Testing the harmonic approximation for a cosh-type well in three-dimensional hyperbolic space

(a) A particle in three-dimensional hyperbolic space of curvature −1 has H = −∇² + V with V = (1/4) cosh⁴r (ħ²/2m = 1), where r is the distance from a fixed point. E₀ is its lowest energy. Let C be the estimate of E₀ from the harmonic approximation at the minimum of V. Prove or refute the claim E₀ ≥ C.
(b) As in (a), with V = (1/2) cosh⁴r.
(c) As in (a), with V = 2 cosh⁴r.

Bounds are rounded outwards (lower ones down, upper ones up), and in the proof C is rounded towards E₀. Gaps and percentages come from the rounded numbers as printed.

(a) The ground state has no node, so work among radial states. Here ∇²ψ = ψ″ + 2ψ′ coth r, with weight sinh²r. Put y = sech²r ∈ (0, 1], so that y′ = −2y tanh r, tanh²r = 1 − y and V = 1/(4y²).

V is least at r = 0, where V ≈ 1/4 + (1/2)r², a 3-dimensional oscillator. So C = 1/4 + 3√(1/2) = 1/4 + 3√2/2 < 2.38.

For real W(r), integrating ‖ψ′ + Wψ‖² by parts gives H = A†A + U, with A = d/dr + W and U = V + div W − W², where div W = W′ + 2W coth r. As A†A ≥ 0, E₀ ≥ inf U, and a number lies under U if the difference can be written with no negative term. With W = a tanh r, U = 1/(4y²) + 2a − a² + (a² + a)y, and inf U is largest near a = 2.11. For W = 2 tanh r,
  div W = 4 + 2y and W² = 4 − 4y
  U = 1/(4y²) + 6y
  y²(U − 15/4) = 1/4 − 15y²/4 + 6y³ = (y − 5/12)²(5/4 + 6y) + 19/576 ≥ 0
so E₀ ≥ 15/4 = 3.75. That exceeds C, so the claim is true here.

Upper bound. The mean energy of any trial state is at least E₀. The state ψ = (sech r)^a has ⟨yⁿ⁺¹⟩/⟨yⁿ⟩ = 2(a + n − 1)/(2a + 2n + 1), and kinetic energy 3a²/(2a + 1). So ⟨H⟩ = 3a²/(2a + 1) + (2a − 1)(2a − 3)/(16(a − 3)(a − 2)), which has a minimum near a = 3.78, and a = 4 gives E₀ ≤ 16/3 + 35/32 = 617/96 < 6.43.

A more flexible state does better. Take ψ = (1 − 2y/3)φ with φ = (sech r)^(9/2), so that ψ′/φ = (13y/3 − 9/2) tanh r. Averaging over the normalized φ², ⟨yⁿ⁺¹⟩/⟨yⁿ⟩ = (2n + 7)/(2(n + 5)), so ⟨1/y²⟩ = 16/5, ⟨1/y⟩ = 8/5, ⟨y⟩ = 7/10, ⟨y²⟩ = 21/40 and ⟨y³⟩ = 33/80. Then
  norm = ⟨1 − 4y/3 + 4y²/9⟩ = 1 − 14/15 + 7/30 = 3/10
  kinetic = ⟨81/4 − 237y/4 + 520y²/9 − 169y³/9⟩ = 81/4 − 1659/40 + 91/3 − 1859/240 = 109/80
  potential = ⟨1/(4y²) − 1/(3y) + 1/9⟩ = 4/5 − 8/15 + 1/9 = 17/45
and E₀ ≤ (109/80 + 17/45)/(3/10) = 1253/216 < 5.81.

So 3.75 ≤ E₀ ≤ 5.81, a gap of 39% of the zero-point energy (5.22). Numerically (uncertified) E₀ ≈ 5.472. On the same scale the lower bound misses it by 33%, and the upper bounds 6.43 and 5.81 by 18% and 6.5%. C ≈ 2.371 lies below the numerical E₀ by 59% of that scale.

(b) Put y = sech²r ∈ (0, 1], so that y′ = −2y tanh r, tanh²r = 1 − y and V = 1/(2y²).

V is least at r = 0, where V ≈ 1/2 + r², a 3-dimensional oscillator. So C = 1/2 + 3 = 7/2 = 3.5.

With W = a tanh r, U = 1/(2y²) + 2a − a² + (a² + a)y, and inf U is largest near a = 2.45. For W = 2 tanh r,
  div W = 4 + 2y and W² = 4 − 4y
  U = 1/(2y²) + 6y
  y²(U − 39/8) = 1/2 − 39y²/8 + 6y³ = 6y(y − 1/2)² + (9/8)(y − 2/3)² ≥ 0
so E₀ ≥ 39/8 > 4.87. That exceeds C, so the claim is true here.

Upper bound. The state ψ = (sech r)^a has ⟨yⁿ⁺¹⟩/⟨yⁿ⟩ = 2(a + n − 1)/(2a + 2n + 1), and kinetic energy 3a²/(2a + 1). So ⟨H⟩ = 3a²/(2a + 1) + (2a − 1)(2a − 3)/(8(a − 3)(a − 2)), which has a minimum near a = 4.09, and a = 4 gives E₀ ≤ 16/3 + 35/16 = 361/48 < 7.53.

A more flexible state does better. Take ψ = (1 − 3y/4)φ with φ = sech⁵r, so that ψ′/φ = (21y/4 − 5) tanh r. Averaging over the normalized φ², ⟨yⁿ⁺¹⟩/⟨yⁿ⟩ = 2(n + 4)/(2n + 11), so ⟨1/y²⟩ = 21/8, ⟨1/y⟩ = 3/2, ⟨y⟩ = 8/11, ⟨y²⟩ = 80/143 and ⟨y³⟩ = 64/143. Then
  norm = ⟨1 − 3y/2 + 9y²/16⟩ = 1 − 12/11 + 45/143 = 32/143
  kinetic = ⟨25 − 155y/2 + 1281y²/16 − 441y³/16⟩ = 25 − 620/11 + 6405/143 − 1764/143 = 12/11
  potential = ⟨1/(2y²) − 3/(4y) + 9/32⟩ = 21/16 − 9/8 + 9/32 = 15/32
and E₀ ≤ (12/11 + 15/32)/(32/143) = 7137/1024 < 6.97.

So 4.87 ≤ E₀ ≤ 6.97, a gap of 34% of the zero-point energy (6.25). Numerically (uncertified) E₀ ≈ 6.747. On the same scale the lower bound misses it by 30%, and the upper bounds 7.53 and 6.97 by 13% and 3.6%. C = 3.5 lies below the numerical E₀ by 52% of that scale.

(c) Put y = sech²r ∈ (0, 1], so that y′ = −2y tanh r, tanh²r = 1 − y and V = 2/y².

V is least at r = 0, where V ≈ 2 + 4r², a 3-dimensional oscillator. So C = 2 + 3·2 = 8.

With W = a tanh r, U = 2/y² + 2a − a² + (a² + a)y, and inf U is largest near a = 3.54. For W = 4 tanh r,
  div W = 8 + 4y and W² = 16 − 16y
  U = 2/y² − 8 + 20y
  y²(U − 19/2) = 2 − 35y²/2 + 20y³ = (y − 7/12)²(35/6 + 20y) + 13/864 ≥ 0
so E₀ ≥ 19/2 = 9.5. That exceeds C, so the claim is true here.

Upper bound. The state ψ = (sech r)^a has ⟨yⁿ⁺¹⟩/⟨yⁿ⟩ = 2(a + n − 1)/(2a + 2n + 1), and kinetic energy 3a²/(2a + 1). So ⟨H⟩ = 3a²/(2a + 1) + (2a − 1)(2a − 3)/(2(a − 3)(a − 2)), which has a minimum near a = 5.14, and a = 5 gives E₀ ≤ 75/11 + 21/4 = 531/44 < 12.07.

A more flexible state does better. Take ψ = (1 − 2y/3)φ with φ = sech⁶r, so that ψ′/φ = (16y/3 − 6) tanh r. Averaging over the normalized φ², ⟨yⁿ⁺¹⟩/⟨yⁿ⟩ = 2(n + 5)/(2n + 13), so ⟨1/y²⟩ = 33/16, ⟨1/y⟩ = 11/8, ⟨y⟩ = 10/13, ⟨y²⟩ = 8/13 and ⟨y³⟩ = 112/221. Then
  norm = ⟨1 − 4y/3 + 4y²/9⟩ = 1 − 40/39 + 32/117 = 29/117
  kinetic = ⟨36 − 100y + 832y²/9 − 256y³/9⟩ = 36 − 1000/13 + 512/9 − 28672/1989 = 1028/663
  potential = ⟨2/y² − 8/(3y) + 8/9⟩ = 33/8 − 11/3 + 8/9 = 97/72
and E₀ ≤ (1028/663 + 97/72)/(29/117) = 46109/3944 < 11.70.

So 9.50 ≤ E₀ ≤ 11.70, a gap of 23% of the zero-point energy (9.52). Numerically (uncertified) E₀ ≈ 11.520. On the same scale the lower bound misses it by 21%, and the upper bounds 12.07 and 11.70 by 5.8% and 1.9%. C = 8 lies below the numerical E₀ by 37% of that scale.